Sharing out the kinetic energy in Li₂H₃⁸⁺ as a piece of the triangular lattice

Nuclei 1–5, of charges 1, 3, 1, 3, 1, are fixed in the xy plane at (0,1), (2,1), (3,0), (4,1) and (6,1), with x in units of 0.3 and y in units of 0.3√3. An electron in ℝ³, at distances r₁, …, r₅ from them, has H = −½Δ − 1/r₁ − 3/r₂ − 1/r₃ − 3/r₄ − 1/r₅ in atomic units. How well do fragments of fewer than 5 nuclei bound its ground energy E from below?

Bounds are rounded outwards (lower ones down, upper ones up). Gaps, and the percentages of them closed, come from the printed bounds.

The point group C₂v makes the sites within {1,5} and {2,4} equivalent. The distances are
site | to 1 | to 2 | to 3 | to 4 | to 5
1 | 0 | 0.6 | 1.04 | 1.2 | 1.8
2 | 0.6 | 0 | 0.6 | 0.6 | 1.2
3 | 1.04 | 0.6 | 0 | 0.6 | 1.04

If H is an average of Hamiltonians with charges on fewer sites, E is at least the average of their ground energies, since H's ground state is a trial state for each of these fragments. If each fragment's weight is shared among its images under C₂v, it's enough to match the total charges 2 on {1,5}, 6 on {2,4} and 1 on {3}. Single atoms do best with charge 9 each and the weights 2/9, 2/3 and 1/9, which gives E ≥ −40.5. For more sites, a search with linear programs picks weights, and charges in steps of 0.5. Pairs are certified in spheroidal coordinates, larger fragments by Birman–Schwinger.

With nearest-neighbour pairs:
−½Δ − 4.5/r₁ − 4.5/r₂ (sites 0.6 apart) ≥ −19.41, weight 4/9
−½Δ − 4.5/r₂ − 4.5/r₃ (sites 0.6 apart) ≥ −19.41, weight 2/9
−½Δ − 4.5/r₂ − 4.5/r₄ (sites 0.6 apart) ≥ −19.41, weight 1/3
The charges add up: (4/9)(4.5) = 2 on {1,5}; (4/9)(4.5) + (2/9)(4.5) + (1/3)(9) = 6 on {2,4}; (2/9)(4.5) = 1 on {3}. So E ≥ −(4/9)(19.41) − (2/9)(19.41) − (1/3)(19.41) ≥ −19.41.

With all pairs:
−½Δ − 4.5/r₁ − 4.5/r₄ (sites 1.2 apart) ≥ −14.25, weight 4/9
−½Δ − 4.5/r₂ − 4.5/r₃ (sites 0.6 apart) ≥ −19.41, weight 2/9
−½Δ − 4.5/r₂ − 4.5/r₄ (sites 0.6 apart) ≥ −19.41, weight 1/3
The charges add up: (4/9)(4.5) = 2 on {1,5}; (4/9)(4.5) + (2/9)(4.5) + (1/3)(9) = 6 on {2,4}; (2/9)(4.5) = 1 on {3}. So E ≥ −(4/9)(14.25) − (2/9)(19.41) − (1/3)(19.41) ≥ −17.12.

With triples:
−½Δ − 3/r₁ − 2.5/r₂ − 3.5/r₄ (sites 0.6, 1.2, 0.6 apart) ≥ −14.19, weight 12/25
−½Δ − 3.5/r₁ − 3/r₂ − 4/r₄ ≥ −17.65, weight 3/25
−½Δ − 3.5/r₁ − 2.5/r₃ − 3/r₄ (sites 1.04, 1.2, 0.6 apart) ≥ −12.60, weight 1/25
−½Δ − 3/r₂ − 2.5/r₃ − 3/r₄ (sites 0.6, 0.6, 0.6 apart) ≥ −15.29, weight 9/25
The charges add up: (12/25)(3) + (3/25)(3.5) + (1/25)(3.5) = 2 on {1,5}; (12/25)(6) + (3/25)(7) + (1/25)(3) + (9/25)(6) = 6 on {2,4}; (1/25)(2.5) + (9/25)(2.5) = 1 on {3}. So E ≥ −(12/25)(14.19) − (3/25)(17.65) − (1/25)(12.60) − (9/25)(15.29) ≥ −14.94.

With quadruples:
−½Δ − 1.5/r₁ − 2.5/r₂ − 1/r₃ − 3/r₄ (sites 0.6, 1.04, 1.2, 0.6, 0.6, 0.6 apart) ≥ −12.64, weight 4/9
−½Δ − 2/r₁ − 3/r₂ − 1/r₃ − 3.5/r₄ ≥ −15.98, weight 2/9
−½Δ − 2/r₁ − 3/r₂ − 1.5/r₃ − 3.5/r₄ ≥ −16.91, weight 2/9
−½Δ − 2/r₁ − 3/r₂ − 3/r₄ − 2/r₅ (sites 0.6, 1.2, 1.8, 0.6, 1.2, 0.6 apart) ≥ −15.16, weight 1/9
The charges add up: (4/9)(1.5) + (2/9)(2) + (2/9)(2) + (1/9)(4) = 2 on {1,5}; (4/9)(5.5) + (2/9)(6.5) + (2/9)(6.5) + (1/9)(6) = 6 on {2,4}; (4/9)(1) + (2/9)(1) + (2/9)(1.5) = 1 on {3}. So E ≥ −(4/9)(12.64) − (2/9)(15.98) − (2/9)(16.91) − (1/9)(15.16) ≥ −14.62.

All 5 nuclei together, with 13 Sturmian shells each, give −14.528 ≤ E ≤ −14.506 in 1.2 s. Gaps are measured from −14.506.
fragments | site sets tried | lower | gap/(−E) | previous gap closed | added time
atoms | 3 | −40.5 | 179% | – | –
nearest-neighbour pairs | 3 | −19.41 | 34% | 81% | 70 ms
all pairs | 6 | −17.12 | 18% | 47% | 0.2 s
triples | 6 | −14.94 | 3.0% | 83% | 7.9 s
quadruples | 3 | −14.62 | 0.79% | 74% | 15 s
About 13% of the last gap is slack in the fragments' own floors, judging by uncertified energies.

By weight, the chosen pairs are 0.867 apart, against 0.928 over all 10 pairs. Searching again without one pair and its equivalents takes −17.12 to −21.37 for {2,4}, −17.70 for {1,4} and −17.30 for {2,3}. The pair bound lets each fragment choose its own state, with these uncertified moments:
state | ⟨−½Δ⟩ | ⟨1/r⟩ at 1,5 | ⟨1/r⟩ at 2,4 | ⟨1/r⟩ at 3
{1,4}, charges 4.5, 4.5 | 9.07 | 2.59 | 2.59 | –
{2,3}, charges 4.5, 4.5 | 10.1 | – | 3.28 | 3.28
{2,4}, charges 4.5, 4.5 | 10.1 | – | 3.28 | –
all 5 | 6.1 | 1.17 | 2.73 | 1.85
On average they pay 9.64 of kinetic energy for 26.8 of attraction, where the real state pays 6.1 for 20.6.